Four electrons in a double well, in one dimension

Four electrons (ħ = m = 1) move in the continuum on the whole line, in the potential v(x) = −5 exp(−(x + 1.5)²/0.5625) − 5 exp(−(x − 1.5)²/0.5625). They have the softened Coulomb repulsion w(r) = 0.5/√(r² + 0.25). E is the lowest singlet.

Bounds, including those on v and orbital energies, are rounded outwards (lower ones down, upper ones up). Gaps come from the printed numbers.

Cutting the line at ±5 with Neumann conditions can only lower E, and v ≥ −0.001 outside. With one, two, three or four electrons out there, their repulsion dropped and the rest bounded as below, the energy is at least −8.611 − 0.001 = −8.612, −6.285 − 2 × 0.001 = −6.287, −3.240 − 3 × 0.001 = −3.243 or −4 × 0.001 = −0.004. So a lower bound for |x| < 5 holds on the whole line, up to −8.612.

Inside the cuts, orbitals 1 to 8 have energies of at least −3.240, −3.215, −0.672, −0.373, 0.142, 0.231, 0.850, 1.342. Dropping w gives E ≥ −2 × 3.240 − 2 × 3.215 = −12.910.

A preliminary trial state gives E ≤ −10.73. Bazley's inequality w ≥ P[P(w + c)⁻¹P]⁻¹P − c holds for any projection P and shift c > 0. If P keeps the orbital products with energy under the cutoff −10.73 + 6c, all others stay at or above −10.73, and a finite matrix gives the bound. Projected singly, the pairs in the orbitals (1,1,2,2), even or odd under exchange, would trade means for harmonic means:
pair | number | ⟨w⟩ | 1/⟨1/(w + 0.05)⟩ − 0.05
(1,1) even | 1 | 0.460 | 0.285
(1,2) odd | 3 | 0.462 − 0.290 ≈ 0.172 | 0.166
(1,2) even | 1 | 0.462 + 0.290 ≈ 0.752 | 0.689
(2,2) even | 1 | 0.463 | 0.283
First order is about −12.910 + 0.460 + 3 × 0.172 + 0.752 + 0.463 ≈ −10.719. The cutoff −10.43 keeps one singlet and gives −10.869. The best trial state's main configurations in the first eight orbitals have these uncertified weights.
orbitals | energy | in that matrix's lowest state | in the best trial state (hard-wall orbitals)
(1,1,2,2) | −2 × 3.240 − 2 × 3.215 = −12.910 | 1.0000 | 0.9961
(1,1,2,4) | −2 × 3.240 − 3.215 − 0.373 = −10.068 | left out | 0.0011
(1,2,2,3) | −3.240 − 2 × 3.215 − 0.672 = −10.342 | left out | 0.0006
(1,2,2,5) | −3.240 − 2 × 3.215 + 0.142 = −9.528 | left out | 0.0005
(1,2,3,4) | −3.240 − 3.215 − 0.672 − 0.373 = −7.500 | left out | 0.0003
(1,2,2,7) | −3.240 − 2 × 3.215 + 0.850 = −8.820 | left out | 0.0003
(1,1,2,8) | −2 × 3.240 − 3.215 + 1.342 = −8.353 | left out | 0.0002
all others | – | under 0.0005 | 0.0009

Rayleigh–Ritz with walls at ±5 gives upper bounds, and gaps are relative to w's effect, 2.18.
c | cutoff | Neumann states | lower | upper | gap | time
0.05 | −10.43 | 1 | −10.87 | −10.71 | 7.3% | 70 ms
0.2 | −9.53 | 6 | −10.823 | −10.723 | 4.6% | 90 ms
0.5 | −7.73 | 16 | −10.777 | −10.727 | 2.3% | 70 ms
1 | −4.73 | 101 | −10.747 | −10.732 | 0.69% | 0.16 s
2 | 1.27 | 691 | −10.7372 | −10.7343 | 0.13% | 0.66 s
So −10.7372 ≤ E ≤ −10.7343. Removing electrons in turn (the least spin is lowest, by Lieb–Mattis) leaves three electrons in [−8.60897, −8.60847], costing 2.12533 to 2.12873, then two electrons in [−6.28453, −6.28452], costing 2.32394 to 2.32445, then one electron in [−3.23959, −3.23957], costing 3.04493 to 3.04496.

Other repulsions give:
w | E
0.05/√(r² + 0.25) | [−12.68999, −12.68992]
0.125/√(r² + 0.25) | [−12.36254, −12.36220]
0.25/√(r² + 0.25) | [−11.8187, −11.8175]
0.75/√(r² + 0.25) | [−9.6684, −9.6593]